Kerr modes with pair hopping on a bow tie

The a are boson annihilation operators, with no limit on the numbers n = a†a. Enclose the lowest eigenvalue E₀ of
  (a) H = 7a₁†²a₁² + 7a₂†²a₂² + 6a₃†²a₃² + 7a₄†²a₄² + 7a₅†²a₅² − (8a₁² + 8a₂² + 12a₃² + 8a₄² + 8a₅² + a₂†²a₁² + a₃†²a₁² + a₃†²a₂² + a₄†²a₃² + a₅†²a₃² + a₅†²a₄² + h.c.)
  (b) H = 2a₁†a₁ + 2a₂†a₂ + 2a₃†a₃ + 2a₄†a₄ + 2a₅†a₅ + 9a₁†²a₁² + 9a₂†²a₂² + 11a₃†²a₃² + 9a₄†²a₄² + 9a₅†²a₅² − (8a₁² + 8a₂² + 12a₃² + 8a₄² + 8a₅² + a₂†²a₁² + 2a₃†²a₁² + 2a₃†²a₂² + 2a₄†²a₃² + 2a₅†²a₃² + a₅†²a₄² + h.c.)
  (c) H = −2a₁†a₁ − 2a₂†a₂ − 2a₃†a₃ − 4a₄†a₄ − 4a₅†a₅ + 11a₁†²a₁² + 11a₂†²a₂² + 9a₃†²a₃² + 10a₄†²a₄² + 10a₅†²a₅² − (2a₁² + 2a₂² + 2a₃² + 12a₄² + 8a₅² + a₂†²a₁² + a₃†²a₁² + a₃†²a₂² + a₄†²a₃² + a₅†²a₃² + 2a₅†²a₄² + h.c.)

Bounds are rounded outwards (lower ones down, upper ones up). Percentages come from the rounded numbers as printed.

(a) With |A|² = A†A, put each term that changes the n's into a square:
  |a₁² − a₂²|² = a₁†²a₁² + a₂†²a₂² − (a₂†²a₁² + h.c.)
  (1/2)|2a₁² − a₃²|² = 2a₁†²a₁² + (1/2)a₃†²a₃² − (a₃†²a₁² + h.c.)
  (1/2)|2a₂² − a₃²|² = 2a₂†²a₂² + (1/2)a₃†²a₃² − (a₃†²a₂² + h.c.)
  (1/2)|a₃² − 2a₄²|² = (1/2)a₃†²a₃² + 2a₄†²a₄² − (a₄†²a₃² + h.c.)
  (1/2)|a₃² − 2a₅²|² = (1/2)a₃†²a₃² + 2a₅†²a₅² − (a₅†²a₃² + h.c.)
  |a₄² − a₅²|² = a₄†²a₄² + a₅†²a₅² − (a₅†²a₄² + h.c.)
  4|−2 + a₁²|² = 16 + 4a₁†²a₁² − (8a₁² + h.c.)
  4|−2 + a₂²|² = 16 + 4a₂†²a₂² − (8a₂² + h.c.)
  4|−3 + a₃²|² = 36 + 4a₃†²a₃² − (12a₃² + h.c.)
  4|−2 + a₄²|² = 16 + 4a₄†²a₄² − (8a₄² + h.c.)
  4|−2 + a₅²|² = 16 + 4a₅†²a₅² − (8a₅² + h.c.)
Since a†²a² = n(n − 1), what is left is −100 and a function of each whole number n:
  nothing on site 1
  nothing on site 2
  nothing on site 3
  nothing on site 4
  nothing on site 5
The squares are nonnegative, so adding all this gives E₀ ≥ −100.

For an upper bound, take coherent states with α = (1.4, 1.4, 1.8, 1.4, 1.4), which replace each a and a† by its α. Then ⟨H⟩ = 7·3.8416 + 7·3.8416 + 6·10.4976 + 7·3.8416 + 7·3.8416 − 16·1.96 − 16·1.96 − 24·3.24 − 16·1.96 − 16·1.96 − 2·3.8416 − 2·6.3504 − 2·6.3504 − 2·6.3504 − 2·6.3504 − 2·3.8416 = −98.8192.

Hence −100 ≤ E₀ ≤ −98.8192, a gap of 1.2% of the trial energy's depth below the vacuum (at 0).

(b) Take
  |a₁² − a₂²|² = a₁†²a₁² + a₂†²a₂² − (a₂†²a₁² + h.c.)
  (1/6)|4a₁² − 3a₃²|² = (8/3)a₁†²a₁² + (3/2)a₃†²a₃² − (2a₃†²a₁² + h.c.)
  (1/6)|4a₂² − 3a₃²|² = (8/3)a₂†²a₂² + (3/2)a₃†²a₃² − (2a₃†²a₂² + h.c.)
  (1/6)|3a₃² − 4a₄²|² = (3/2)a₃†²a₃² + (8/3)a₄†²a₄² − (2a₄†²a₃² + h.c.)
  (1/6)|3a₃² − 4a₅²|² = (3/2)a₃†²a₃² + (8/3)a₅†²a₅² − (2a₅†²a₃² + h.c.)
  |a₄² − a₅²|² = a₄†²a₄² + a₅†²a₅² − (a₅†²a₄² + h.c.)
  (4/3)|−3 + 2a₁²|² = 12 + (16/3)a₁†²a₁² − (8a₁² + h.c.)
  (4/3)|−3 + 2a₂²|² = 12 + (16/3)a₂†²a₂² − (8a₂² + h.c.)
  (6/5)|−5 + 2a₃²|² = 30 + (24/5)a₃†²a₃² − (12a₃² + h.c.)
  (4/3)|−3 + 2a₄²|² = 12 + (16/3)a₄†²a₄² − (8a₄² + h.c.)
  (4/3)|−3 + 2a₅²|² = 12 + (16/3)a₅†²a₅² − (8a₅² + h.c.)
What is left is −78 and
  2n₁ ≥ 0, at n₁ = 0
  2n₂ ≥ 0, at n₂ = 0
  (1/5)n₃(n₃ − 1) + 2n₃ ≥ 0, at n₃ = 0
  2n₄ ≥ 0, at n₄ = 0
  2n₅ ≥ 0, at n₅ = 0
So E₀ ≥ −78.

For an upper bound, take coherent states with α = (1.2, 1.2, 1.4, 1.2, 1.2). Then ⟨H⟩ = 2·1.44 + 2·1.44 + 2·1.96 + 2·1.44 + 2·1.44 + 9·2.0736 + 9·2.0736 + 11·3.8416 + 9·2.0736 + 9·2.0736 − 16·1.44 − 16·1.44 − 24·1.96 − 16·1.44 − 16·1.44 − 2·2.0736 − 4·2.8224 − 4·2.8224 − 4·2.8224 − 4·2.8224 − 2·2.0736 = −60.3056.

Hence −78 ≤ E₀ ≤ −60.3056, a gap of 29% of the trial energy's depth below the vacuum (at 0).

(c) Take
  |a₁² − a₂²|² = a₁†²a₁² + a₂†²a₂² − (a₂†²a₁² + h.c.)
  (1/2)|2a₁² − a₃²|² = 2a₁†²a₁² + (1/2)a₃†²a₃² − (a₃†²a₁² + h.c.)
  (1/2)|2a₂² − a₃²|² = 2a₂†²a₂² + (1/2)a₃†²a₃² − (a₃†²a₂² + h.c.)
  (1/2)|2a₃² − a₄²|² = 2a₃†²a₃² + (1/2)a₄†²a₄² − (a₄†²a₃² + h.c.)
  (1/2)|2a₃² − a₅²|² = 2a₃†²a₃² + (1/2)a₅†²a₅² − (a₅†²a₃² + h.c.)
  (1/10)|4a₄² − 5a₅²|² = (8/5)a₄†²a₄² + (5/2)a₅†²a₅² − (2a₅†²a₄² + h.c.)
  (2/3)|−1 + 3a₁²|² = 2/3 + 6a₁†²a₁² − (2a₁² + h.c.)
  (2/3)|−1 + 3a₂²|² = 2/3 + 6a₂†²a₂² − (2a₂² + h.c.)
  (1/3)|−2 + 3a₃²|² = 4/3 + 3a₃†²a₃² − (2a₃² + h.c.)
  (3/7)|−7 + 4a₄²|² = 21 + (48/7)a₄†²a₄² − (12a₄² + h.c.)
  (4/3)|−3 + 2a₅²|² = 12 + (16/3)a₅†²a₅² − (8a₅² + h.c.)
What is left is −107/3 and
  2n₁(n₁ − 1) − 2n₁ ≥ −2, at n₁ = 1
  2n₂(n₂ − 1) − 2n₂ ≥ −2, at n₂ = 1
  n₃(n₃ − 1) − 2n₃ ≥ −2, at n₃ = 1
  (73/70)n₄(n₄ − 1) − 4n₄ ≥ −207/35, at n₄ = 2
  (5/3)n₅(n₅ − 1) − 4n₅ ≥ −14/3, at n₅ = 2
So E₀ ≥ −5486/105 ≥ −52.2477.

For an upper bound, take coherent states with α = (0.6, 0.6, 0.8, 1.4, 1.2). Then ⟨H⟩ = −2·0.36 − 2·0.36 − 2·0.64 − 4·1.96 − 4·1.44 + 11·0.1296 + 11·0.1296 + 9·0.4096 + 10·3.8416 + 10·2.0736 − 4·0.36 − 4·0.36 − 4·0.64 − 24·1.96 − 16·1.44 − 2·0.1296 − 2·0.2304 − 2·0.2304 − 2·1.2544 − 2·0.9216 − 4·2.8224 = −42.9728.

Hence −52.2477 ≤ E₀ ≤ −42.9728, a gap of 22% of the trial energy's depth below the vacuum (at 0).